Four-photon Rabi model with a Kerr term: can a converged truncation be trusted?

A doublet (σz = ±1, σ₊ = σ₋† = |↑⟩⟨↓|) couples to an untruncated oscillator a. In units of a's quantum,
H = a†a + 0.5σz + 0.015a†²a² + 0.005(a⁴ + a†⁴)(σ₊ + σ₋).
Among the states that H connects to |2,↓⟩ (two quanta), the lowest level seems to settle when a few are kept. Is that plateau the sector's ground energy?

Bounds are rounded outwards (lower ones down, upper ones up). Gaps and percentages come from the printed numbers, and the percentage for the plateau is rounded up.

a⁴σ₊ annihilates |2,↓⟩, and a†⁴σ₊ and a†⁴σ₋ alternately generate |2,↓⟩, |6,↑⟩, |10,↓⟩, |14,↑⟩, |18,↓⟩, …. In this chain d(n) = ⟨n|H|n⟩ and β(n) = ⟨n−1|H|n⟩², counting sites from 0.
|8j+2,↓⟩: d(2j) = (8j+2) − 0.5 + 0.015(8j+2)(8j+1) = 0.96j² + 8.36j + 1.53, β(2j) = 0.000025(8j+2)(8j+1)(8j)(8j−1).
|8j+6,↑⟩: d(2j+1) = (8j+6) + 0.5 + 0.015(8j+6)(8j+5) = 0.96j² + 9.32j + 6.95, β(2j+1) = 0.000025(8j+6)(8j+5)(8j+4)(8j+3).
Thus d = 1.53, 6.95, 10.85, 17.23, 22.09, 29.43, 35.25, 43.55, … and β = 0, 0.009, 0.126, 0.6006, 1.836, 4.389, 8.97, 16.443, ….

Cut after sites 1, 2, 3, 4, 6 and 8, the chain gives the upper bounds 1.52834000, 1.52833585, 1.52833583, 1.52833583, 1.52833583 and 1.52833583.

Further along, a flat wave of alternating sign has about this energy:
n | (d(n) + d(n+1))/2 | β(n+1) | β(n+2) | mean d minus both √β
2 | 14.04 | 0.6006 | 1.836 | 11.9
4 | 25.76 | 4.389 | 8.97 | 20.7
10 | 72.44 | 97.911 | 138.18 | 50.8
20 | 188.64 | 1274.133 | 1533.114 | 114
40 | 565.04 | 18304.737 | 20151.222 | 288
100 | 2846.24 | 669279.429 | 696148.266 | 1194
200 | 10488.24 | 10472310.849 | 10682144.406 | 3984
400 | 40172.24 | 165690829.689 | 167349280.686 | 14364

For any weight q > 0, a link can lower the energy by at most qψ(n)² + (β/q)ψ(n−1)², by a completed square. So H ≥ diag R, with R(n) = d(n) − q(n) − β(n+1)/q(n+1) and q(0) = 0. The weights q(2j) = 0.0125(8j+2)(8j+1) and q(2j+1) = 0.0125(8j+6)(8j+5) give, for n ≥ 1,
R(2j) = 0.96j² + 8.36j + 1.53 − 0.0125(8j+2)(8j+1) − 0.002(8j+4)(8j+3) = 0.032j² + 7.948j + 1.481,
R(2j+1) = 0.96j² + 9.32j + 6.95 − 0.0125(8j+6)(8j+5) − 0.002(8j+8)(8j+7) = 0.032j² + 7.98j + 6.463.
So the lowest energy is E ≥ R(0) = 1.506.

Now keep up to 4 sites exact. Beyond site 3, R(n) ≥ R(4) = 17.505 ≥ x = 1.52832, so there the pivots of H − x, eliminated inwards by p(n) = d(n) − x − β(n+1)/p(n+1), are at least q(n). From q(4) = 3.825, rounding down:
p(3): 15.70168 − 1.836/3.825 → 15.22168
p(2): 9.32168 − 0.6006/15.22168 → 9.28222
p(1): 5.42168 − 0.126/9.28222 → 5.4081
p(0): 0.00168 − 0.009/5.4081 → 0.00001
All are positive, so E ≥ 1.52832. Each row below is a separate certificate, whose pivots keep more digits than the worked ones. With S = d(0) − E ≈ 0.00166:
last site kept | lower (pivots) | upper (chain cut there) | gap/S | time
1 | 1.528304 | 1.528340 | 0.022 | 5 ms
2 | 1.52833572 | 1.52833585 | 7.8e-5 | 5 ms
3 | 1.5283358264 | 1.5283358270 | 3.6e-7 | 5 ms

So the plateau is the lowest level, to within 0.0003% of S. The last trial state peaks on site 0, |2,↓⟩, with ⟨a†a⟩ ≈ 2.00 and ⟨σz⟩ ≈ −0.999 (uncertified). The first bound is short by 1346% of S.